The hyperfine ground state of a donor with 53 nuclei

A spin 1/2, S₁, has H = Σ A S₁·I (model values, MHz) with 1 × ⁷⁵As (I = 3/2, A = 24), 4 × ²⁹Si (I = 1/2, A = 15), 12 × ²⁹Si (I = 1/2, A = 12), 12 × ²⁹Si (I = 1/2, A = 4) and 24 × ²⁹Si (I = 1/2, A = 3). Bound the lowest energy E₀.

Bounds are rounded outwards (lower ones down, upper ones up), term by term in the sums for δ. Errors come from the printed bounds.

E₀ is at least the sum of the minima of H's parts, and for spins a ≤ b a dot product lies between −a(b+1) and ab. Nucleus by nucleus, E₀ ≥ −24×(1/2)×(3/2 + 1) − 4×15×(1/2)×(1/2 + 1) − 12×12×(1/2)×(1/2 + 1) − 12×4×(1/2)×(1/2 + 1) − 24×3×(1/2)×(1/2 + 1) = −273.

Call the groups' total spins S₂ to S₆. A star of bonds has no sign problem, so by Perron–Frobenius the ground state has each at its largest size, K = 3/2 for S₂, 4×1/2 = 2 for S₃, 12×1/2 = 6 for S₄, 12×1/2 = 6 for S₅ and 24×1/2 = 12 for S₆. Lieb–Mattis gives its total spin, S = |3/2 + 2 + 6 + 6 + 12 − 1/2| = 27. The collinear state gives E₀ ≤ −(1/2)×(24×3/2 + 15×2 + 12×6 + 4×6 + 3×12) = −99, and group by group E₀ ≥ −24×(1/2)×(3/2 + 1) − 15×(1/2)×(2 + 1) − 12×(1/2)×(6 + 1) − 4×(1/2)×(6 + 1) − 3×(1/2)×(12 + 1) = −128.

Slice the couplings into nested layers, each with one coupling to a sum of spins S(…):
  9 S₁·S₂ ≥ −9×(1/2)×(3/2 + 1) = −11.25
  3 S₁·S(2,3) ≥ −3×(1/2)×(7/2 + 1) = −6.75
  8 S₁·S(2,3,4) ≥ −8×(1/2)×(19/2 + 1) = −42
  S₁·S(2,3,4,5) ≥ −1×(1/2)×(31/2 + 1) = −8.25
  3 S₁·S(2…6) ≥ −3×(1/2)×(55/2 + 1) = −42.75
So E₀ ≥ −111.

For spin 1/2 and A > 0 the ground state has every group up and the central spin down, mixed with single flip-flops. Its energy is −ΣAK/2 − δ, where the secular equation reads δ = Σ A²K/(2ΣAK + 2δ − A). Here 2ΣAK = 396 and A²K = 24²×3/2 = 864, 15²×2 = 450, 12²×6 = 864, 4²×6 = 96, 3²×12 = 108. The right side falls with δ, so upper and lower bounds alternate, starting from half the largest A:
  δ ≤ 12 gives δ ≥ 864/396 + 450/405 + 864/408 + 96/416 + 108/417 ≥ 2.181 + 1.111 + 2.117 + 0.23 + 0.258 = 5.897
  δ ≥ 5.897 gives δ ≤ 864/383.794 + 450/392.794 + 864/395.794 + 96/403.794 + 108/404.794 ≤ 2.252 + 1.146 + 2.183 + 0.238 + 0.267 = 6.086
  δ ≤ 6.086 gives δ ≥ 864/384.172 + 450/393.172 + 864/396.172 + 96/404.172 + 108/405.172 ≥ 2.2489 + 1.1445 + 2.1808 + 0.2375 + 0.2665 = 6.0782
  δ ≥ 6.0782 gives δ ≤ 864/384.1564 + 450/393.1564 + 864/396.1564 + 96/404.1564 + 108/405.1564 ≤ 2.2491 + 1.1446 + 2.181 + 0.2376 + 0.2666 = 6.0789
So E₀ ≥ −(396/4 + 6.0789) = −105.0789, and E₀ ≤ −105.0782.

From above, couple spins of sizes a and b to c (a ⊗ b → c), step by step. In a coupled state Sᵢ acts as gᵢS(X) (projection theorem), with g = 1 at first. Joining X to Y adds the energy G times the product S(X)·S(Y), where G = Σ A gᵢgⱼ over the bonds between them:
  Align S(2,3,4) to 19/2: g = 3/19 for spin 3/2, 4/19 for spin 2 and 12/19 for spin 6.
  Align S(5,6) to 18: g = 1/3 for spin 6 and 2/3 for spin 12.
  S₁ with S(2,3,4), 1/2 ⊗ 19/2 → 9: product (90 − 0.75 − 99.75)/2 = −5.25, G = 24×(3/19) + 15×(4/19) + 12×(12/19) = 276/19, energy −1449/19; g scales by (0.75 − 5.25)/90 = −1/20 and 21/20.
  S(1,2,3,4) with S(5,6), 9 ⊗ 18 → 27: product (756 − 90 − 342)/2 = 162, G = 4×(−1/20)×(1/3) + 3×(−1/20)×(2/3) = −1/6, energy −27.
So E₀ ≤ −1449/19 − 27 = −1962/19, with S = 27.

Diagonalizing 6 states certifies −105.0788 ≤ E₀ ≤ −105.0787 MHz. Measured from the upper end, and relative to the 6.0787 that it gains below the collinear state, the errors are 2762% for nuclei, 377% for groups, 97.4% for layers, <0.01% for δ's lower bound on E₀ and 30% for the coupled state. At total Sᶻ = 27, ⟨Sᶻ⟩ ≈ −0.470 for S₁, 1.489 for S₂, 1.994 for S₃, 5.989 for S₄, 5.999 for S₅ and 11.999 for S₆.